Zero-point energy of ⁸⁸Sr¹²C from local energies

The ³Σ⁻ state of ⁸⁸Sr¹²C, not rotating and with electron spin ignored, is modelled in cm⁻¹ on the whole line by

H = −2.698 d²/dx² + V, V = 15810y² + 1000y³ + 300y⁴, y = 1 − e⁻ˣ < 1.

Here x = 1.3(r − 2.443) for a bond length r in Å, and the reduced mass 10.559 u gives the kinetic coefficient K = 2.698. V was fitted to B3LYP/def2-TZVPP energies from 2.14 to 2.95 Å (rms error 2 cm⁻¹ about its unrounded minimum) and made to keep a single well outside that range; the rounded numbers define H.

Enclose the lowest eigenvalue E₀, and test the spectroscopic formulas for ⁸⁸Sr¹²C against it. All claims are about this model, not about experiment.

Bounds, including any figure marked "at least", are rounded outwards (lower ones down, upper ones up). Slacks and percentages come from the printed numbers.

Expanding, V = 15810(x² − 0.9367x³ + 0.5074x⁴ + …). Perturbation theory then gives levels Y₀₀ + ωₑ(v + ½) − ωₑxₑ(v + ½)², with ωₑ = 2√(2.698·15810) = 413.0635786, ωₑxₑ = 2.3854682 and Dunham's constant Y₀₀ = −0.0044943.

A Morse curve D(y − η)² has levels (2v + 1)√(KD)(1 − η) − K(v + ½)². With D = 14986.8 and η = −0.00057, V minus that curve is about −0.004869 − 17.08y + 823.2y² + 1000y³ + 300y⁴, which is at least −0.093 (lowest at y = 0.010). So

E₀ ≥ √(2.698·14986.8)·1.00057 − 2.698/4 − 0.093 ≥ 200.43.

For A = d/dx + W(y), H = K A†A + U with U = V − KW² + K(1 − y)dW/dy, so E₀ ≥ min U. A linear W repeats the Morse comparison. A term wy² in W would cancel the 1000y³ at w ≈ 2.42, and keeps U bounded below for |w| < √(300/2.698) = 10.5. Take

W = −0.46838 + 76.542y + 2.42y²,
U ≈ 205.9184 − 0.001392y − 3.655y² + 0.4901y³ + 284.2y⁴.

U has minima 205.9065 at y = −0.081 and 205.9068 at y = 0.080, so E₀ ≥ 205.906. That removes 99.5% of the Morse bound's slack. It is still 0.025 under the best upper bound below, 205.9308392. In an uncertified grid solution the discarded K⟨A†A⟩ accounts for under 10⁻⁵ cm⁻¹, and the rest is the mean of U above the bound.

From above, take φ = exp(−76.15x − 76.6e⁻ˣ). Integrating by parts, 153.2⟨yⁿ⁺¹⟩ = (0.9 − n)⟨yⁿ⟩ + n⟨yⁿ⁻¹⟩, so ⟨y⟩ = 0.005875, ⟨y²⟩ = 0.0065235805, ⟨y³⟩ = 2.985×10⁻⁵ and ⟨y⁴⟩ = 0.0001273. The kinetic energy is 2.698·76.15/2, and

E₀ ≤ ⟨H⟩ ≈ 102.72635 + 103.13781 + 0.02985 + 0.03820, at most 205.9323.

The local energy Hφ/φ ≈ 206.12 − 20.67y − 20.68y² + 1000y³ + 300y⁴ has variance σ² = 1.7078. Also V ≥ 15000(y + 0.002)² − 2, which puts E₁ above 596.6. Temple's inequality, E₀ ≥ ⟨H⟩ − σ²/(E₁ − ⟨H⟩), then lowers ⟨H⟩ by 1.7078/(596.6 − 205.9323) ≈ 0.00437, to E₀ ≥ 205.9278.

Now multiply φ by a polynomial F(y). Any positive ψ gives Barta's bound E₀ ≥ min Hψ/ψ, which is the factorization with W = −ψ′/ψ; a linear program chooses F for it. Temple's bound uses the F of lowest energy (Ritz's). Each slack is the distance below 205.9308392, relative to the anharmonic shift |E₀ − ωₑ/2| = 0.601.

degree ≤ | Barta | slack | Temple | slack | Ritz (upper) | time
0 | −3778.15 | 663000% | 205.9278 | 0.51% | 205.9323 | 300 ms
2 | −233.47 | 73100% | 205.9281 | 0.46% | 205.9321 | 500 ms
4 | 205.81 | 20% | 205.9308344 | 0.00080% | 205.9308403 | 600 ms
6 | 205.9254 | 0.91% | 205.9308391 | 1.7×10⁻⁵% | 205.9308392 | 700 ms
8 | 205.93071 | 0.021% | 205.9308391 | 1.7×10⁻⁵% | 205.9308392 | 2.6 s

Barta's certificate for degree ≤ 6 is F = 1 + 0.018512y + 0.037y² − 0.7806y³ − 0.778y⁴ − 0.5y⁵ + 1.01y⁶. Its local energy dips to 205.92556 at y = −0.166, 205.92545 at y = −0.017 and 205.92553 at y = 0.119, while φ has an rms width of 0.081 in y. Sturm's theorem shows that neither F nor (H − 205.9254)(Fφ)/φ has a root with y ≤ 1.

Barta's bound passes Temple's for φ alone at degree 8. For ⁸⁸Sr¹²C the best enclosure is 205.9308391 ≤ E₀ ≤ 205.9308392 cm⁻¹. Hence ωₑ/2 = 206.532 is too high by at least 0.60, ωₑ/2 − ωₑxₑ/4 = 205.93542 is too high by at least 0.0045 and ωₑ/2 − ωₑxₑ/4 + Y₀₀ = 205.9309280 is too high by at least 8.8×10⁻⁵.

Gaps and ratios use the printed bounds unless stated. Intermediate decimals and uncertified values are each rounded from full precision. The final lower bound is the table's at degree 6, and the worked certificates are lower rungs.